A particle in a polyiamond of 25 triangles

·· ·· ·· ▼A ▲B ·· ·· ··
▼C ▲D ▼E ▲F ▼G ▲H ·· ··
▲I ▼J ▲K ▼L ▲M ▼N ▲O ▼P
▼Q ▲R ▼S ▲T ▼U ▲V ▼W ▲X
·· ·· ·· ·· ·· ▼Y ·· ··

These equilateral triangles of side 1 are joined along their common edges. Bound the lowest eigenvalue λ₁ of the continuum −∇² with hard walls. Then enclose the next levels.

Bounds are rounded outwards (lower ones down, upper ones up), and the tabulated levels μ are rounded down. Gaps and ratios come from the printed bounds.

The area is 25√3/4, so Faber–Krahn gives λ₁ ≥ 1.678. Along the three lattice directions, chord lengths ℓ are at most (4, 4, 4) in L; (4, 4, 3) in F, G, K, M, N, O, S, U, V and W; (4, 3, 3) in E, H, J and T. Each chord costs at least π²/ℓ², |∇ψ|² is 2/3 of the three squared derivatives' sum, and no triangle, listed or not, has a smaller Σ1/ℓ² than the first, so λ₁ ≥ (2π²/3)(1/16 + 1/16 + 1/16) ≥ 1.233.

Crouzeix–Raviart functions are linear on each triangle and match only at edge midpoints. Their lowest level μ obeys μu = 16u − 4s, where s sums u over the other edges of an edge's two triangles. By Collatz–Wielandt, the largest s/u for any positive u on the 29 inner edges bounds μ from below:

edge | u | s | s/u ≤
AB | 9 | 30 | 3.334
BG | 30 | 9 + 57 + 40 = 106 | 3.534
CD | 23 | 34 + 46 = 80 | 3.479
DE | 34 | 23 + 46 + 49 = 118 | 3.471
DJ | 46 | 23 + 34 + 37 + 68 = 162 | 3.522
EF | 49 | 34 + 57 + 82 = 173 | 3.531
FG | 57 | 30 + 49 + 82 + 40 = 201 | 3.527
FL | 82 | 49 + 57 + 89 + 95 = 290 | 3.537
GH | 40 | 30 + 57 + 52 = 139 | 3.475
HN | 52 | 40 + 82 + 60 = 182 | 3.500
IJ | 37 | 46 + 15 + 68 = 129 | 3.487
IQ | 15 | 37 + 15 = 52 | 3.467
JK | 68 | 46 + 37 + 89 + 68 = 240 | 3.530
KL | 89 | 82 + 68 + 68 + 95 = 313 | 3.517
KS | 68 | 68 + 89 + 37 + 45 = 239 | 3.515
LM | 95 | 82 + 89 + 82 + 83 = 336 | 3.537
MN | 82 | 52 + 95 + 83 + 60 = 290 | 3.537
MU | 83 | 95 + 82 + 54 + 61 = 292 | 3.519
NO | 60 | 52 + 82 + 31 + 47 = 212 | 3.534
OP | 31 | 60 + 47 = 107 | 3.452
OW | 47 | 60 + 31 + 47 + 27 = 165 | 3.511
QR | 15 | 15 + 37 = 52 | 3.467
RS | 37 | 68 + 15 + 45 = 128 | 3.460
ST | 45 | 68 + 37 + 54 = 159 | 3.534
TU | 54 | 83 + 45 + 61 = 189 | 3.500
UV | 61 | 83 + 54 + 47 + 31 = 215 | 3.525
VW | 47 | 47 + 61 + 31 + 27 = 166 | 3.532
VY | 31 | 61 + 47 = 108 | 3.484
WX | 27 | 47 + 47 = 94 | 3.482

So μ ≥ 16 − 4×336/95 = 176/95, from LM. Liu's bound 1/λ₁ ≤ 1/μ + (0.1893h)² allows for what such functions miss on triangles of side h. With h = 1 it gives λ₁ ≥ 1.737. From above, take a continuous piecewise linear ψ with these values on the lattice with h = 1/2, where dots lie on the wall:

             ·   ·   ·
               ·   1   ·
 ·   ·   ·   ·   ·   3   ·
   ·   3   7   9  10   7   ·
     ·   9  14  17  15   9   ·   ·   ·
   ·   7  14  19  19  15   9   3   ·
 ·   4  10  15  17  16  12   6   ·
   ·   4   7  10  10   9   6   2   ·
     ·   ·   ·   ·   ·   3   ·   ·   ·
                       ·   ·
                         ·

With Σψ² = 3913 and Σψψ′ = 10118 over neighbouring pairs, λ₁ ≤ 32(11739 − 10118)/(11739 + 10118) ≤ 2.374. On finer meshes, the same two methods give:

h | edges | μ | lower | upper | gap/upper | time
1/2 | 133 | 2.1117 | 2.072 | 2.365 | 12% | 9 ms
1/4 | 566 | 2.175 | 2.164 | 2.259 | 4.2% | 20 ms
1/8 | 2332 | 2.197 | 2.194 | 2.226 | 1.4% | 50 ms
1/16 | 9464 | 2.205 | 2.204 | 2.216 | 0.54% | 0.6 s (also bounding λ₂ to λ₉)

The finest mesh also proves λ₂ ≥ ρ = 4.5. For a normalized trial state u of energy Λ < ρ and a field σ with div σ = −Λu, let η² = ∫|σ − ∇u|². Lehmann–Goerisch gives 1/λ₁ ≤ 1/Λ + ρη²/(Λ²(ρ − Λ)).

degree | triangles | η² | lower | upper Λ | gap/upper | time
2 | 100 | 0.018 | 2.188 | 2.224 | 1.6% | 20 ms
4 | 100 | 0.00394 | 2.2047 | 2.2125 | 0.35% | 20 ms
2 | 212, graded | 0.00295 | 2.2069 | 2.2127 | 0.26% | 20 ms
4 | 324, graded | 1.96×10⁻⁵ | 2.209977 | 2.210016 | 0.0018% | 40 ms

With λ₆ ≥ 11.2 and five trial states of degree 4, the matrix form of the same bound gives:

level | Liu, h = 1/16 | lower | upper | upper over λ₁'s
2 | 4.503 | 4.51579 | 4.51587 | 2.04
3 | 6.100 | 6.12522 | 6.12560 | 2.77
4 | 8.036 | 8.06218 | 8.06242 | 3.65
5 | 9.244 | 9.27053 | 9.27087 | 4.19